Spectral gap of a quantum graph with 13 vertices and 19 wires

The wires are BC, CD, CF, DG, DL, HJ, HK, IK of length 1; AB, AH, AI, BE, BG, EF, EM, FI, GH, GJ, JK of length 2. The Hamiltonian is −d²/dx², with ψ continuous and outgoing slopes that add up to zero at each vertex, so λ₁ = 0. Bound the gap λ₂. Does deleting a wire raise it or lower it?

Bounds are rounded outwards (lower ones down, upper ones up). Percentages and ratios come from the printed bounds.

Cutting DL or EM disconnects the graph, so rearrangement compares it only with an interval of the same length 30 (Nicaise): λ₂ ≥ π²/900 ≥ 0.0109.

From above, take ψ linear on each wire, with A = −2, B = 2, C = 2, D = 0, E = 8, F = 3, G = −2, H = −4, I = −2, J = −4, K = −4, L = 0, M = 11.

wire | ℓ | ∫ψ′² | ∫ψ | ∫ψ²
AB | 2 | 8 | 0 | 8/3
AH | 2 | 2 | −6 | 56/3
AI | 2 | 0 | −4 | 8
BC | 1 | 0 | 2 | 4
BE | 2 | 18 | 10 | 56
BG | 2 | 8 | 0 | 8/3
CD | 1 | 4 | 1 | 4/3
CF | 1 | 1 | 5/2 | 19/3
DG | 1 | 4 | −1 | 4/3
DL | 1 | 0 | 0 | 0
EF | 2 | 25/2 | 11 | 194/3
EM | 2 | 9/2 | 19 | 182
FI | 2 | 25/2 | 1 | 14/3
GH | 2 | 2 | −6 | 56/3
GJ | 2 | 2 | −6 | 56/3
HJ | 1 | 0 | −4 | 16
HK | 1 | 0 | −4 | 16
IK | 1 | 4 | −3 | 28/3
JK | 2 | 0 | −8 | 32
all | 30 | 165/2 | 9/2 | 463

With its mean removed, λ₂ ≤ (165/2)/(463 − (9/2)²/30) = 3300/18493 ≤ 0.1785.

On all such functions, ∫ψ′² − 0.15∫ψ² has the diagonal (1.2, 2.15, 2.85, 2.85, 1.2, 1.75, 2.15, 2.7, 1.75, 1.75, 2.3, 0.95, 0.4) and the off-diagonals −1.025 for ℓ = 1 and −0.55 for ℓ = 2. Of its pivots 1.20, 1.90, 2.30, 2.39, 0.995, 0.701, 0.907, 1.66, −0.386, 4.80, 4.88, 0.546, 0.085, one is negative, so these functions' gap exceeds 0.15. The rest of a general ψ vanishes at the vertices, adds its energy without a cross term, and costs at least π²/4. By Cauchy–Schwarz, 1/λ₂ ≤ 1/0.15 + 4/π², so λ₂ ≥ 0.1414. Dividing the wires into equal elements, the same two arguments give:

length | nodes | lower | upper | width/upper | time
1 | 24 | 0.1674 | 0.1704 | 1.8% | 3 ms
1/2 | 54 | 0.16788 | 0.16861 | 0.43% | 5 ms
1/4 | 114 | 0.16798 | 0.16817 | 0.11% | 9 ms
1/8 | 234 | 0.168008 | 0.168054 | 0.027% | 40 ms

On a wire of length ℓ, a solution of energy k² is fixed by its end values, which allows an exact count. The number of levels below k² is Σ⌊kℓ/π⌋ plus the number of negative Gaussian pivots of the vertex matrix with diagonal Σ cot kℓ and off-diagonals −1/sin kℓ.

Here every kℓ is below π, so only the pivots count.

k | pivots, A to M | count
0.40989 | 2.80, 4.43, 5.48, 5.76, 2.25, 1.36, 1.29, 1.54, −23.6, 4.52, 7.06, 1.21, 6.4×10⁻⁵ | 1
0.4099 | 2.80, 4.43, 5.48, 5.76, 2.25, 1.36, 1.29, 1.54, −23.6, 4.52, 7.06, 1.21, −1.6×10⁻⁵ | 2

The count alone gives 0.1680098 ≤ λ₂ ≤ 0.1680181, and its lower bound is 15 times the first one.

Deleting a wire removes both a connection and some length. The same count is repeated for each wire that lies on a loop.

deleted | trial ψ at its vertices | new λ₂ ≥ | new λ₂ ≤ | change of midpoint
BE | 2, 8 | 0.11379 | 0.11380 | −32%
EF | 8, 3 | 0.12865 | 0.12866 | −23%
FI | 3, −2 | 0.12215 | 0.12216 | −27%
AB | −2, 2 | 0.13577 | 0.13578 | −19%
BG | 2, −2 | 0.14638 | 0.14639 | −13%
AH | −2, −4 | 0.16443 | 0.16444 | −2.1%
CD | 2, 0 | 0.13931 | 0.13932 | −17%
DG | 0, −2 | 0.14000 | 0.14001 | −17%
GH | −2, −4 | 0.16392 | 0.16394 | −2.4%
GJ | −2, −4 | 0.16185 | 0.16186 | −3.7%
IK | −2, −4 | 0.13982 | 0.13983 | −17%
CF | 2, 3 | 0.15357 | 0.15358 | −8.6%
AI | −2, −2 | 0.17113 | 0.17114 | +1.9%
BC | 2, 2 | 0.16862 | 0.16863 | +0.36%
HJ | −4, −4 | 0.17382 | 0.17384 | +3.5%
HK | −4, −4 | 0.17309 | 0.17310 | +3.0%
JK | −4, −4 | 0.17992 | 0.17993 | +7.1%

Among these, the largest rise is 7.1%, for JK, and the largest fall is 32%, for BE.